Charge transfer with five strictly correlated electrons on 5 sites of a simple cubic lattice

A finite lattice model has five electrons, at most two per site. The sites are A (0,0,0), B (0,0,1), C (2,0,0), D (2,0,1), E (3,0,1). The Coulomb pair energy 60/r is rounded to w = 60, 42, 30, 27, 20, 19 at squared distances r² = 1, 2, 4, 5, 9, 10. A pair on one site has w = 90. For 0 ≤ x ≤ 1 the mean occupations are ρ = A 1, B 0.1 + x, C 1.5 − x, D 2 − x, E 0.4 + x. A plan is a mixture of configurations (lists of occupied sites) with these means, and V(x) is the least mean repulsion of any plan.

The pair energies are
   A  B  C  D  E
A 90 60 30 27 19
B    90 27 30 20
C       90 60 42
D          90 60
E             90

Lower bounds. For a potential u on the sites, let c be the least of repulsion minus summed u over the 51 configurations. Averaging over a plan gives V(x) ≥ c + Σ u_i ρ_i(x), a line of slope u_B + u_E − u_C − u_D. Each u below is optimal at the stated x, and a configuration that attains c is in brackets.
1. At x = 0, u = (2, 0, 93, 108, 34) has c = 441 − 311 = 130 (ABCDD) and Σuρ = 371.1 − 167x, so V ≥ 501.1 − 167x.
2. At x = 1, u = (10, 41, 0, 48, 30) has c = 416 − 170 = 246 (ABBDE) and Σuρ = 122.1 + 23x, so V ≥ 368.1 + 23x.
3. Lines 1 and 2 cross at x = 0.7, where u = (0, 2, 54, 102, 76) has c = 375 − 234 = 141 (ABCDE) and Σuρ = 315.6 − 78x, so V ≥ 456.6 − 78x.
4. Lines 1 and 3 cross at x = 0.5, where u = (0, 4, 56, 104, 38) has c = 441 − 268 = 173 (ABCDD) and Σuρ = 307.6 − 118x, so V ≥ 480.6 − 118x.
5. Lines 2 and 3 cross at x ≈ 0.88, where u = (0, 2, 46, 94, 76) has c = 375 − 218 = 157 (ABCDE) and Σuρ = 287.6 − 62x, so V ≥ 444.6 − 62x.
6. Lines 1 and 4 cross at x ≈ 0.42, where u = (2, 0, 85, 100, 34) has c = 441 − 287 = 154 (ABCDD) and Σuρ = 343.1 − 151x, so V ≥ 497.1 − 151x.

Upper bounds. At both ends, and wherever the highest line changes, a plan attains it:
x = 0: 0.5 ACCDD + 0.4 ACDDE + 0.1 ABCDD costs 0.5·534 + 0.4·475 + 0.1·441 = 501.1.
Lines 1 and 6, x = 4/16 = 0.25: 0.4 ACDDE + 0.35 ABCDD + 0.25 ACCDE costs 0.4·475 + 0.35·441 + 0.25·460 = 459.35.
Lines 6 and 4, x = 16.5/33 = 0.5: 0.5 ABCDE + 0.4 ACDDE + 0.1 ABCDD costs 0.5·375 + 0.4·475 + 0.1·441 = 421.6.
Lines 4 and 3, x = 24/40 = 0.6: 0.6 ABCDE + 0.3 ACDDE + 0.1 ABDDE costs 0.6·375 + 0.3·475 + 0.1·423 = 409.8.
Lines 3 and 5, x = 12/16 = 0.75: 0.6 ABCDE + 0.25 ABDDE + 0.15 ACDEE costs 0.6·375 + 0.25·423 + 0.15·449 = 398.1.
Lines 5 and 2, x = 76.5/85 = 0.9: 0.6 ABCDE + 0.3 ABDEE + 0.1 ABDDE costs 0.6·375 + 0.3·405 + 0.1·423 = 388.8.
x = 1: 0.5 ABCDE + 0.4 ABDEE + 0.1 ABBDE costs 0.5·375 + 0.4·405 + 0.1·416 = 391.1.
Mixing neighbouring plans attains it in between, so V is exact throughout. Its greatest sag below its end-to-end chord is 25.3, and relative to that the largest gap was 70% with 2 lines, 16% with 3 and 11% with 4 or 5.

At a kink two potentials are optimal, so their difference stops a combination of counts n from fluctuating:
x | slope | in every optimal plan
0.25 | −167 → −151 | n(CD) = 3
0.5 | −151 → −118 | 11n(C) + 2n(A) = 13
0.6 | −118 → −78 | 20n(E) + n(A) = 21
0.75 | −78 → −62 | n(CD) = 2
0.9 | −62 → 23 | 85n(B) + 56n(A) = 141
For any bias b between −62 and 23, V(x) − bx is least at x = 0.9.